A correlation in the Blume–Emery–Griffiths model on the hexagonal diamond lattice

The infinite hexagonal diamond lattice has sites A, B, C and D in each cell (x,y,z). The bonds are A–B, A–B(−1,0,0), A–B(0,−1,0), A–D(0,0,−1), B–C, C–D, C–D(1,0,0), C–D(0,1,0) and their translates, where a bare letter means cell 0. Each site has a spin σ = +1, 0 or −1. The Boltzmann weight has a factor (3/4)^(−σᵢ²σⱼ² + σᵢσⱼ) for each bond and (1/4)^(σᵢ²) for each site. Bound ⟨σᵢ²σⱼ²⟩ on sites A and D(0,0,−1), averaged over the lattice's symmetries, in any periodic Gibbs state.

Bounds are rounded outwards (lower ones down, upper ones up), and the gaps between them come from the printed numbers.

Averaging over lattice symmetries and reversing all spins keeps a state Gibbs. In a Gibbs state any finite set of free sites has Boltzmann probabilities given its boundary (the Dobrushin–Lanford–Ruelle equations), but the boundary's distribution is unknown. So any quantity's average lies between its least and greatest conditional mean, and terms that average to zero by symmetry may be added to it first. The tables give these conditional means, with one boundary state for each distinct row of means, and in each ⟨X⟩ is the wanted average.

Let site 0 = A be free, with the boundary 1 = B, 2 = B(−1,0,0), 3 = B(0,−1,0), 4 = D(0,0,−1). Take X = σ₀²σ₄², Y = σ₀², V = σ₄² and W = (σ₁² + σ₂² + σ₃² + σ₄²)/4. By symmetry ⟨Y⟩ = ⟨V⟩ and ⟨Y⟩ = ⟨W⟩.
boundary | odds +:0:− | X | Y | V | W | X + (8/19)(Y − V) + (6/29)(Y − W) | X + (5/19)(Y − V) + (22/23)(Y − W)
++++ | 6561:26244:65536 | 0.733133 | 0.733133 | 1 | 1 | 0.566 | 0.40764
+++0 | 729:2916:4096 | 0 | 0.6233 | 0 | 3/4 | 0.236 | 0.043
+++− | 324:729:1024 | 0.649 | 0.649 | 1 | 1 | 0.429 | 0.221
++0+ | 729:2916:4096 | 0.6233 | 0.6233 | 1 | 3/4 | 0.438 | 0.403
++00 | 81:324:256 | 0 | 337/661 | 0 | 1/2 | 0.217 | 0.144
++0− | 36:81:64 | 100/181 | 100/181 | 1 | 3/4 | 0.323 | 0.246
++−0 | 36:81:64 | 0 | 100/181 | 0 | 3/4 | 0.19176 | −0.044
++−− | 64:81:64 | 128/209 | 128/209 | 1 | 1 | 0.369 | 0.140
+00+ | 81:324:256 | 337/661 | 337/661 | 1 | 1/2 | 0.305 | 0.390
+000 | 9:36:16 | 0 | 25/61 | 0 | 1/4 | 0.206 | 0.261
+00− | 4:9:4 | 8/17 | 8/17 | 1 | 1/2 | 0.242 | 0.303
+0−0 | 4:9:4 | 0 | 8/17 | 0 | 1/2 | 0.192 | 0.096
000+ | 9:36:16 | 25/61 | 25/61 | 1 | 1/4 | 0.194 | 0.407
0000 | 1:4:1 | 0 | 1/3 | 0 | 0 | 0.209 | 0.407
X + (8/19)(Y − V) + (6/29)(Y − W) is least at ++−0, so ⟨X⟩ ≥ 0.1917. X + (5/19)(Y − V) + (22/23)(Y − W) is greatest at ++++, so ⟨X⟩ ≤ 0.4077.

Let sites 0 = D(0,0,−1) and 1 = A be free, with the boundary 2 = C(0,0,−1), 3 = C(−1,0,−1), 4 = C(0,−1,−1), 5 = B, 6 = B(−1,0,0), 7 = B(0,−1,0). Take X = σ₀²σ₁², Y = (σ₀² + σ₁²)/2 and V = (σ₂² + σ₃² + σ₄² + σ₅² + σ₆² + σ₇²)/6. By symmetry ⟨Y⟩ = ⟨V⟩.
boundary | X | Y | V | X + (3/11)(Y − V) | X + (9/17)(Y − V)
++++++ | 0.432 | 0.650 | 1 | 0.337 | 0.247
+++++0 | 0.3676 | 0.5982 | 5/6 | 0.303 | 0.243
+++++− | 0.408 | 0.628 | 1 | 0.307 | 0.211
++++00 | 0.3106 | 0.5524 | 2/3 | 0.279 | 0.250
++++0− | 0.366 | 0.593 | 5/6 | 0.300 | 0.239
++++−− | 0.435 | 0.645 | 1 | 0.338 | 0.247
+++000 | 0.267 | 0.517 | 1/2 | 0.272 | 0.276
+++00− | 0.3345 | 0.5679 | 2/3 | 0.308 | 0.282
+++0−− | 0.416 | 0.629 | 5/6 | 0.360 | 0.308
+++−−− | 0.501 | 0.692 | 1 | 0.417 | 0.338
++0++0 | 0.3108 | 0.5435 | 2/3 | 0.277 | 0.246
++0++− | 0.3432 | 0.5713 | 5/6 | 0.272 | 0.204
++0+00 | 0.2603 | 0.4949 | 1/2 | 0.259 | 0.258
++0+0− | 0.3048 | 0.5337 | 2/3 | 0.269 | 0.234
++0+−− | 0.362 | 0.583 | 5/6 | 0.294 | 0.229
++0000 | 0.2214 | 0.4574 | 1/3 | 0.255 | 0.287
++000− | 0.276 | 0.506 | 1/2 | 0.278 | 0.279
++00−− | 0.344 | 0.566 | 2/3 | 0.317 | 0.291
++−++− | 0.3738 | 0.5966 | 1 | 0.264 | 0.160
++−+00 | 0.2845 | 0.5201 | 2/3 | 0.245 | 0.207
++−+0− | 0.328 | 0.556 | 5/6 | 0.252 | 0.181
++−+−− | 0.384 | 0.603 | 1 | 0.276 | 0.174
++−000 | 0.2387 | 0.4801 | 1/2 | 0.23327 | 0.228
++−00− | 0.2935 | 0.5262 | 2/3 | 0.255 | 0.219
+00+00 | 0.215 | 0.443 | 1/3 | 0.245 | 0.273
+00+0− | 0.2492 | 0.4793 | 1/2 | 0.244 | 0.238
+00000 | 0.1802 | 0.4033 | 1/6 | 0.245 | 0.305
+0000− | 0.2227 | 0.4487 | 1/3 | 0.254 | 0.284
+0−+0− | 32/113 | 0.513 | 2/3 | 0.241 | 0.202
+0−000 | 100/487 | 425/974 | 1/3 | 0.2334 | 0.260
000000 | 25/169 | 61/169 | 0 | 0.246 | 974/2873
X + (3/11)(Y − V) is least at ++−000, so ⟨X⟩ ≥ 0.2332. X + (9/17)(Y − V) is greatest at 000000, so ⟨X⟩ ≤ 974/2873.

Using every such identity gives a linear program for the boundary states' probabilities. Each row below adds one set of free sites, which replaces any that it contains. Gaps are relative to |⟨σᵢ²σⱼ²⟩ − 4/9|, the distance from random states, which is 0.179 at the last row's midpoint.
region added | unknowns | ⟨σᵢ²σⱼ²⟩ ≥ | ⟨σᵢ²σⱼ²⟩ ≤ | gap | time
each single site | 16 | 0.193 | 0.408 | 120% | <0.01 s
D(0,0,−1), A | 52 | 0.233 | 0.339 | 59% | <0.01 s
B(−1,0,0), A | 168 | 0.245 | 0.285 | 22% | 0.03 s

In row 3, the range is [0.147, 0.501] from one region and its own symmetries alone, [0.233, 0.339] with identities between single sites and [0.245, 0.285] with those between pairs. The largest shifts, in total variation, that each neighbour alone can cause in a site's distribution sum to as much as 4×0.1868 ≈ 0.747, so Dobrushin's criterion proves the Gibbs state unique. With the weight (3/4)^(σᵢσⱼ) changed to w^(σᵢσⱼ), row 3 gives [0.343, 0.915] at w = 2/5, [0.276, 0.481] at w = 3/5, [0.234, 0.250] at w = 5/6 and [0.228, 0.238] at w = 10/11.